First hole band in a continuum model of MoTe₂/WSe₂ at 2°

Take a moiré period of 4.5 nm and a mass of 0.6 mₑ, rounded so that a wave p = (h, j), in reciprocal vectors 60° apart, costs 165|p|² = 165(h² + hj + j²) meV. Summing over g = (1, 0), (−1, 1), (0, −1), and with illustrative couplings, one valley's holes see −22 Σ cos(g·r + 15°). K is (1/3, 1/3). With bands E₁(k) ≤ E₂(k) ≤ …, bound the first one's width W and the gap Δ = min E₂ − max E₁.

Bounds not marked as approximate are rounded outwards (lower ones down, upper ones up), scaled squared distances up and margins down. Percentages and bounds on W and Δ come from the printed numbers.

The potential is at least −63.8, so H ≥ 165|p|² − 63.8. Using that on the waves beyond a cutoff, in the Schur complement, gives a lower matrix to set against Ritz's. At Γ and ±K, combine each wave with its turns by 120°, which takes (1, 0) to (−1, 1), and by 240°, weighted by 1, ωᵐ and ω²ᵐ, with ω = exp(2πi/3). H conserves this rotation index m, and the waves with |p|² ≤ 1/3 give these small matrices:

k | m | diagonal entry | lowest level ≤ | with more waves
Γ | 0 | 0 | 0 | [−4.8, −4.7]
Γ | 1 | – | – | [152.7, 152.8]
Γ | 2 | – | – | [152.7, 152.8]
K | 0 | 55 − 22 cos 15° ≈ 33.75 | 33.8 | [30.5, 30.6]
K | 1 | 55 − 22 cos 135° ≈ 70.56 | 70.6 | [68.1, 68.2]
K | 2 | 55 − 22 cos 255° ≈ 60.69 | 60.7 | [59.6, 59.7]

Time reversal gives −K the levels of K, with m = 1 and 2 exchanged. In the whole zone |k| ≤ 1/√3, and one lower matrix serves for all levels below 147 if the omitted waves lie higher:

waves | omitted waves at least | upper − lower for E₁ and E₂ at the corners
13 | 165(√4 − 1/√3)² − 63.8 ≈ 270 | up to about 1.2
19 | 165(√7 − 1/√3)² − 63.8 ≈ 642 | up to about 0.0047

The symmetry k → −k, the rotations and a mirror with complex conjugation leave 1/12 of the zone, a triangle with corners Γ = (0, 0), M = (1/2, 0) and K = (1/3, 1/3). Cut it into cells, and let μ ≤ E₁ be the lower matrix's least eigenvalue. For any point c, μ − 165|k − c|² is concave in k, so its least value at the corners bounds the whole cell. With rounded entries, four triangles give E₁ ≥ −4.9:

corners | μ there | c | 165 × squared distance to c | least difference
Γ, (1/4, 0), (1/12, 1/12) | −4.8, 4.7, −1.6 | (0.01, 0) | 0.1, 9.6, 3.1 | −4.9
(1/12, 1/12), (1/4, 0), (1/6, 1/6) | −1.6, 4.7, 7.7 | (1/12, 1/12) | 0, 3.5, 3.5 | −1.6
(1/6, 1/6), M, K | 7.7, 24.2, 30.5 | (1/6, 1/6) | 0, 13.8, 13.8 | 7.7
(1/4, 0), M, (1/6, 1/6) | 4.7, 24.2, 7.7 | (0.24, 0.01) | 0.1, 10.8, 3.1 | 4.6

From above, freeze each cell's lowest state at its centre. Its energy is convex in k, so the corners prove E₁ ≤ 37.8:

corners | frozen state's energy there
Γ, M, (1/6, 1/6) | −3.4, 33.6, 8.0
(1/6, 1/6), (1/3, 1/12), (1/4, 1/4) | 8.3, 16.7, 22.5
(1/4, 1/4), (1/3, 1/12), K | 22.3, 18.4, 37.8
(1/3, 1/12), M, K | 20.0, 26.4, 36.9

E₂ is bounded from below like E₁, after adding to the lower matrix a large multiple of the projector on the centre's lowest state, which has rank one. Conversely, E₁ ≤ −4.784 at Γ, E₁ ≥ 30.510 at K and E₂ ≤ 50.109 at M, so Δ ≤ 19.599 and W ≥ 35.294. The slack is the distance to that, as a share of it. Now bisect the worst cell repeatedly, each half keeping its parent's bound if that is better. Here the corner values and distances aren't rounded.

triangles, at most | min E₁ ≥ | max E₁ ≤ | min E₂ ≥ | W ≤ | slack | time
4 | −4.9 | 37.8 | 44.1 | 42.7 | 21% | 46 ms
16 | −4.81 | 31.03 | 49.99 | 35.84 | 1.5% | 0.2 s
64 | −4.801 | 30.514 | 50.106 | 35.315 | 0.060% | 0.7 s

So 35.294 ≤ W ≤ 35.315 and 19.592 ≤ Δ ≤ 19.599 meV. The band is isolated, with Δ/W ≥ 0.55, and has m = 0, 0 and 0 at Γ, K and −K.

As the amplitude varies from its 22 meV, these are the lowest state's m and the least margin by which it lies below the next:

amplitude | Γ | K | −K
2 | 0, by 163 | 0, by 2.4 | 0, by 2.4
6 | 0, by 159 | 0, by 7.5 | 0, by 7.5
20 | 0, by 151 | 0, by 26 | 0, by 26
60 | 0, by 163 | 0, by 85 | 0, by 85